A moment hierarchy for spins 1/2 on a 24-site fragment of the face-centred cubic lattice

All 24 sites have spin s = 1/2. H = Σ J Sᵢ·Sⱼ over 60 bonds:
J = 1 on 1–3, 1–4, 1–5, 1–6, 2–7, 2–8, 2–9, 2–10, 3–4, 3–5, 3–11, 4–6, 4–11, 5–6, 5–7, 5–11, 5–12, 6–8, 6–11, 6–13, 7–8, 7–9, 7–12, 7–14, 8–10, 8–13, 8–14, 9–10, 9–14, 10–14, 11–16, 11–18, 12–15, 12–16, 12–17, 12–19, 13–18, 13–20, 13–21, 13–22, 14–19, 14–21, 15–16, 15–17, 15–23, 16–18, 16–19, 16–23, 17–19, 17–23, 18–20, 18–21, 18–24, 19–21, 19–23, 20–22, 20–24, 21–22, 21–24, 22–24
It has 1.7×10⁷ states and 24 site symmetries. Enclose its ground-state energy E₀.

Bounds are rounded outwards (lower ones down, upper ones up). Gaps and percentages come from the printed bounds.

Luttinger–Tisza. As a matrix, J + diag(μ) ⪰ 0 for μ = 2 on {1,2,3,4,9,10,15,17,20,22,23,24} and 3 on {5,6,7,8,11,12,13,14,16,18,19,21}. Then H + ½Σ μSᵢ² is a sum of squares, and E₀ ≥ −½Σ μ s(s+1) = −½(12×2×0.75 + 12×3×0.75) ≥ −22.500. With s² instead, unentangled states have ⟨H⟩ ≥ −7.500.

Or split H into solvable pieces and their symmetry images, and add up the minima. S(A) sums the spins on the sites A:
  0.5 S(1,3,5)² ≥ 0.5×(1/2)×(3/2) = 0.375 [12 images]
  0.5 S(5,6,11)² ≥ 0.5×(1/2)×(3/2) = 0.375; likewise S(7,8,14)², S(12,16,19)² and S(13,18,21)²
  0.5 S(5,7,12)² ≥ 0.5×(1/2)×(3/2) = 0.375; likewise S(6,8,13)², S(11,16,18)² and S(14,19,21)²
Subtract the squares' s(s+1) terms, 30×0.75 = 22.5. So E₀ ≥ 12×0.375 + 4×0.375 + 4×0.375 − 22.5 = −15. Luttinger–Tisza's optimum would make 0.5 S(1,3,5)² ≈ 0.00, below its minimum.

Singlets on 1–5, 2–10, 3–4, 6–8, 7–9, 11–18, 12–19, 13–22, 14–21, 15–16, 17–23, 20–24 give E₀ ≤ −12×0.75 = −9.

Matrix-product states of spin 0 keeping 10, 30, 100 and 300 multiplets (5 s) certify E₀ ≤ −12.828, −12.928, −12.940 and −12.940. From below, minimize ⟨H⟩ over moments that obey ⟨O†O⟩ ≥ 0 for O in a growing span of operators, and two commutator conditions that any ground state meets. Quadratics are Sᵢ·Sⱼ, Sᵢ×Sⱼ and the symmetric traceless tensors SᵢᵃSⱼᵇ. Gaps are relative to the best trial energy, −12.940:
  the identity and the 24 spins, which is Luttinger–Tisza with the best μ (17 moments, <0.1 s): E₀ ≥ −22.500, gap 74%
  + quadratics on the 60 bonds (231 moments, 0.2 s): E₀ ≥ −13.618, gap 5.2%
  + quadratics on 156 pairs within distance 2 (922 moments, 3 s): E₀ ≥ −13.441, gap 3.9%
  + quadratics on all 276 pairs (1421 moments, 12 s): E₀ ≥ −13.312, gap 2.9%
  + ⟨[H, Sᵢ·Sⱼ×Sₖ]⟩ = 0 (1421 moments, 9 s): E₀ ≥ −13.275, gap 2.6%
  + ⟨[O†, [H, O]]⟩ ≥ 0 (1421 moments, 36 s): E₀ ≥ −13.182, gap 1.9%
So −0.5493 ≤ E₀/24 ≤ −0.5391. Entanglement gains at least −7.5 + 12.94 = 5.44, and the enclosure's width, 0.242, is 4.4% of that.

The quadratics gain 9.188 in reaching −13.312. That bound falls to −13.457 (2% of the gain lost) without Sᵢ·Sⱼ, falls to −13.431 (1% of the gain lost) without Sᵢ×Sⱼ and falls to −13.332 (under 1% of the gain lost) without the tensors.

Uncertified mean ⟨Sᵢ·Sⱼ⟩ in the last relaxation (trial state in brackets), for 138 of the 276 pairs:
  distance 1: −0.248 (−0.249) on 12 pairs like 1–3, −0.232 (−0.235) on 24 pairs like 1–5, −0.208 (−0.216) on 12 pairs like 5–6, −0.177 (−0.144) on 12 pairs like 5–7
  distance 2: 0.037 (0.021) on 24 pairs like 1–7, 0.235 (0.239) on 12 pairs like 1–11, 0.058 (0.056) on 24 pairs like 1–12
  distance 3: −0.066 (−0.031) on 6 pairs like 1–2
  distance 4: 0.040 (0.038) on 12 pairs like 1–23
The pieces' gap of 16% arises as the trial state's unrounded correlations give 0.5 S(1,3,5)² ≈ 0.41 against 0.375, 0.5 S(5,6,11)² ≈ 0.48 against 0.375 and 0.5 S(5,7,12)² ≈ 0.69 against 0.375.

With ⟨H⟩ at most the trial energy, quadratics and commutators certify that in any ground state ⟨Sᵢ·Sⱼ⟩, averaged over the 12 pairs like 5–7, is in [−0.208, −0.119], out of [−0.75, 0.25]. Likewise S(S+1) ≤ 1.9, so the total spin is 0.